Is there a complete gap above band 2 of a rectangular lattice with plane group p2mg?

An atom in the infinite continuum has H = −∇² + V with

V = 6 sin x sin y − 6 cos 2x cos y.

The coordinates are the phases bᵢ·r of the cell's reciprocal basis, so ∇² = ∂x² + 2∂y², with energies in units of ħ²b₁²/2m. Reciprocal vectors G = (h, j) have integer entries, and |G|² = h² + 2j². Bound Δ = min E₃(k) − max E₂(k), over the whole Brillouin zone of the primitive cell.

Bounds are rounded outwards (lower ones down, upper ones up), and squared distances are rounded up. Percentages and bounds on Δ come from the printed numbers, unless marked “before rounding” or “by slope”.

Term by term V ≥ −(6×1 + 6×1) = −12, and subdividing the cell proves V ≥ v = −8.49. Treated as separate oscillators (uncertified), the wells give Δ ≈ 2.0.

well at (in units of π) | per primitive cell | V | curvatures κ | quanta √(2κ) | lowest level
(1/2, 5/4) | 2 | −8.49 | 17.0, 21.2 | 5.83, 6.51 | −2.32
(0, 0) | 2 | −6.00 | 7.61, 28.4 | 3.90, 7.54 | −0.28

Symmetry and time reversal leave 1/4 of the zone, a quadrilateral with corners Γ = (0, 0), X = (1/2, 0), Y = (0, 1/2) and S = (1/2, 1/2), where |k|² ≤ 3/4. Plane waves up to a cutoff give upper bounds. On the rest H(k) ≥ d(G) = (|G| − |k|max)² − 8.49. If every d exceeds −1, subtracting Σ V|G⟩⟨G|V/(d + 1) over them (Schur) gives a lower matrix, whose levels below −1 are lower bounds at every k. Where a coarse search puts the edges, the two matrices give:

G² up to | waves | least d | E₂ at Γ | E₃ at Γ
4 | 11 | (√6 − 0.866)² − 8.49 ≈ −6.0 | ≤ −2.08, no lower bound | ≤ −0.34, no lower bound
11 | 27 | (√12 − 0.866)² − 8.49 ≈ −1.7 | ≤ −2.87, no lower bound | ≤ −1.15, no lower bound
22 | 51 | (√24 − 0.866)² − 8.49 ≈ 7.8 | [−3.157, −3.097] | [−1.296, −1.236]
44 | 101 | (√48 − 0.866)² − 8.49 ≈ 28.3 | [−3.11785, −3.11773] | [−1.25640, −1.25628]

With 101 waves, the symmetry points and corners show that Δ ≤ −1.25 + 3.12 = 1.87:

k | levels for V = 0 | lower bands, roughly | E₂ | E₃
Γ | 0, 1 (×2) | −3.2 | [−3.12, −3.11] | [−1.26, −1.25]
X | 1/4 (×2), 9/4 (×6) | −3.2 | [−3.18, −3.17] | [−1.11, −1.10]
Y | 1/2 (×2), 3/2 (×4) | −3.2 | [−3.16, −3.15] | [−1.23, −1.22]
S | 3/4 (×4) | −3.2 | [−3.17, −3.16] | [−1.15, −1.14]

In between, use that H(k) − |k|² is affine in k. Cut the domain into six cells and freeze the two lowest states of each centre. Their top Ritz value is at least E₂ and convex in k, so the corners prove E₂ ≤ −3.02:

corners | top Ritz value there
Γ, (0, 1/4), (1/4, 1/4) | −3.04, −3.10, −3.09
Γ, X, (1/4, 1/4) | −3.02, −3.08, −3.08
(0, 1/4), Y, (1/4, 1/4) | −3.10, −3.08, −3.09
(1/4, 1/4), Y, S | −3.08, −3.06, −3.07
(1/4, 1/4), X, (1/2, 1/4) | −3.09, −3.10, −3.14
(1/4, 1/4), (1/2, 1/4), S | −3.10, −3.14, −3.09

For E₃, cut the domain afresh, and in each cell add to the lower matrix a large multiple of the projector on the centre's two lowest states. That has rank two, so the least eigenvalue μ is still at most E₃. For any point c, μ − |k − c|² is concave in k, so its least value at the corners bounds the whole cell. With rounded entries this gives E₃ ≥ −1.31:

corners | μ there | c | squared distance to c | least difference
Γ, (0, 1/4), (1/4, 1/4) | −1.27, −1.25, −1.23 | (0.08, 0.1) | 0.03, 0.06, 0.08 | −1.31
Γ, (1/4, 0), (1/4, 1/4) | −1.28, −1.22, −1.22 | (0.08, 0.08) | 0.02, 0.05, 0.09 | −1.31
(0, 1/4), Y, (1/4, 1/4) | −1.25, −1.24, −1.23 | (0.08, 0.36) | 0.04, 0.05, 0.06 | −1.29
(1/4, 0), X, (1/4, 1/4) | −1.22, −1.13, −1.22 | (0.25, 0.12) | 0.03, 0.10, 0.04 | −1.26
(1/4, 1/4), Y, S | −1.22, −1.27, −1.19 | (0.17, 0.45) | 0.09, 0.04, 0.12 | −1.31
(1/4, 1/4), X, S | −1.23, −1.15, −1.20 | (0.5, 0.28) | 0.07, 0.16, 0.10 | −1.31

Conversely, E₂ ≥ −3.11785 at Γ and E₃ ≤ −1.25628 there too, so Δ ≤ 1.86157. The slack is the distance to that, as a share of its size. Now bisect the worst cell repeatedly, each half keeping its parent's bound if that is better. Here the corner values and distances aren't rounded. For comparison, the last column uses only that √(E + 8.49) has slope at most 1 in k, with at least as many cells.

cells | max E₂ ≤ | min E₃ ≥ | Δ ≥ | slack | time | Δ ≥, by slope
2 + 2 | −2.84 | −1.48 | 1.36 | 27% | 10 ms | −3.10
6 + 6 | −3.02 | −1.30 | 1.72 | 7.6% | 41 ms | −0.85
24 + 24 | −3.106 | −1.258 | 1.848 | 0.73% | 0.2 s | 0.49
100 + 100 | −3.11767 | −1.25640 | 1.86127 | 0.016% | 0.8 s | 1.19

So 1.86127 ≤ Δ ≤ 1.86157, and the gap is complete. Before rounding, the cutoff's uncertainty in the two levels behind the upper bound makes up 79% of this interval. Discarding the cells whose bounds rule them out puts the minimum within 0.094 of Γ, up to symmetry. The oscillator estimate is about 1.1 times the gap.

The same proof at other depths gives:

V scaled by | max E₂ | min E₃ | Δ
0.25 | [0.43, 0.44] | [0.78, 0.79] | [0.34, 0.36]
0.5 | [−0.61, −0.60] | [0.25, 0.26] | [0.85, 0.87]
0.75 | [−1.81, −1.80] | [−0.45, −0.44] | [1.35, 1.37]
1 | [−3.11785, −3.11767] | [−1.25640, −1.25628] | [1.86127, 1.86157]